Sum-rule bounds on the polarizability of HSiCl

HSiCl lies in the yz plane, with z pointing from Si to Cl and H on the +y side. It has Si–H = 1.54 Å, Si–Cl = 2.11 Å and ∠HSiCl = 96°. Ĥ is the Coulomb Hamiltonian of 8 electrons (24 more are frozen) in 8 orbitals: 11a′² 3a″² 12a′² 13a′² of Hartree–Fock (RHF) in aug-cc-pVDZ, and the 4 virtual combinations spanning their coupled response to an electric field along y. Its rounded integrals define a finite-basis problem, not the continuum one. Energies are in Eh, with totals counted from E(RHF) = −749.016 Eh. The Fock levels are 11a′ −0.518 (57% on Cl), 3a″ −0.477 (95% on Cl), 12a′ −0.472 (82% on Cl), 13a′ −0.351 (67% on Si), v₁ 0.136, v₂ 0.245, v₃ 0.291 and v₄ 0.356. Percentages are uncertified weights of orbitals on atoms and, below, of vectors in excitations i → a of the RHF determinant (only the largest are listed).

ψ is the lowest of 924 ¹A′ states (in Cs). An excited state n, at ω above it, has strength s = |⟨n|Y|ψ⟩|², where Y sums the electrons' coordinates. Bound α_yy = 2Σs/ω in atomic units, from the sums m_k = Σsωᵏ, which are expectation values in ψ, and a sharp floor under ω. Bounds are rounded outwards. Widths are taken from the printed bounds; other table entries, intermediate steps and diagnostics use unrounded values.

Y takes ψ into 923 excited ¹A′ states, as 31% 13a′ → v₁, 14% 3a″ → v₄ and 13% 11a′ → v₁. The lowest (97% 13a′ → v₁) has ω ≥ Δ = 0.286. Both ψ and Δ come from an untimed diagonalization, and are then verified. The sums are m₀ = 8.78838, m₁ = 4.18015, m₂ = 2.14151 and m₃ = 1.16219. Putting every ω at Δ gives Unsöld's α_yy ≤ 2m₀/Δ = 17.577/0.286 ≈ 61.5. The mean is a₁ = m₁/m₀ = 0.47565, so by convexity α_yy ≥ 17.577/0.47565 ≈ 36.9. With the variance b₁² = m₂/m₀ − a₁² ≈ 0.01744, the worst case is a 2×2 matrix with elements a₁, b₁ and a* that has one level at Δ. That needs a* = 0.286 + 0.01744/(0.47565 − 0.286) ≈ 0.378, so α_yy ≤ 17.577/(0.47565 − 0.01744/0.3779) ≈ 41.0. From m₃ the true element is a₂ ≈ 0.4614, and 17.577/(0.47565 − 0.01744/0.4614) ≈ 40.14 is a lower bound again. In general the sums through m_2k fix k Lanczos steps, and α_yy = 2m₀/(a₁ − b₁²/(a₂ − b₂²/…)). As the derivatives of 1/ω alternate in sign, this is too low when cut off after a_k (Gauss), and too high when closed by the a* that puts a pole at Δ (Radau):
k | a_k | b_k | a* | α_yy ≥ | ≤ | width/middle
1 | 0.4756 | 0.1320 | 0.3779 | 36.9 | 41.0 | 11%
2 | 0.4614 | 0.1941 | 0.7375 | 40.14 | 40.58 | 1.1%
3 | 1.318 | 0.5935 | 0.8931 | 40.37 | 40.49 | 0.30%
4 | 1.158 | 0.4780 | 1.149 | 40.448 | 40.472 | 0.059%
5 | 1.409 | 0.6112 | 1.725 | 40.4661 | 40.4702 | 0.010%

The 5 steps take 2 ms. At k = 2, Gauss puts the rounded strengths 4.158 at 0.336 and 4.631 at 0.601, and Radau 2.552 at 0.286, 5.974 at 0.540 and 0.263 at 0.848. The uncertified spectrum's main lines are 2.27 at 0.287 (97% 13a′ → v₁), 1.94 at 0.446 (57% 13a′ → v₃) and 3.06 at 0.614 (52% 3a″ → v₄). Radau's pole at Δ gives 44% of its bound, and the real level 39% of α_yy. The upper side has 25% of the unrounded slack. The oscillator strengths sum to 2m₁ = 8.36, against 8 active electrons.

For comparison, coupled Hartree–Fock with all electrons and all of aug-cc-pVDZ gives α_yy = 42.2 (uncertified). At a frequency ν < 0.286, 2/ω becomes 1/(ω − ν) + 1/(ω + ν). At k = 5, the ν² coefficient of α_yy lies in [286.08, 286.80], and α_yy(ν) in:
ν | k = 1 | k = 2 | k = 5
0.086 | [38.2, 43.5] | [42.19, 42.94] | [42.742, 42.755]
0.17 | [42.3, 54.0] | [49.9, 52.8] | [52.05, 52.16]
0.26 | [52.7, 142.1] | [80.4, 132.3] | [115.9, 124.0]

Changing ∠HSiCl from 96°, with new orbitals:
∠HSiCl | Δ | m₀ | a₁ | b₁ | α_yy at k = 1 | at k = 5
90° | 0.287 | 8.766 | 0.4771 | 0.129 | [36.7, 40.6] | [40.0437, 40.0475]
120° | 0.272 | 8.604 | 0.4629 | 0.148 | [37.1, 42.4] | [41.9043, 41.9102]
140° | 0.247 | 8.164 | 0.4506 | 0.167 | [36.2, 43.3] | [42.7589, 42.7689]
160° | 0.172 | 7.276 | 0.4424 | 0.192 | [32.8, 45.1] | [43.404, 43.480]

So α_yy rises at each step from 90° to 160°.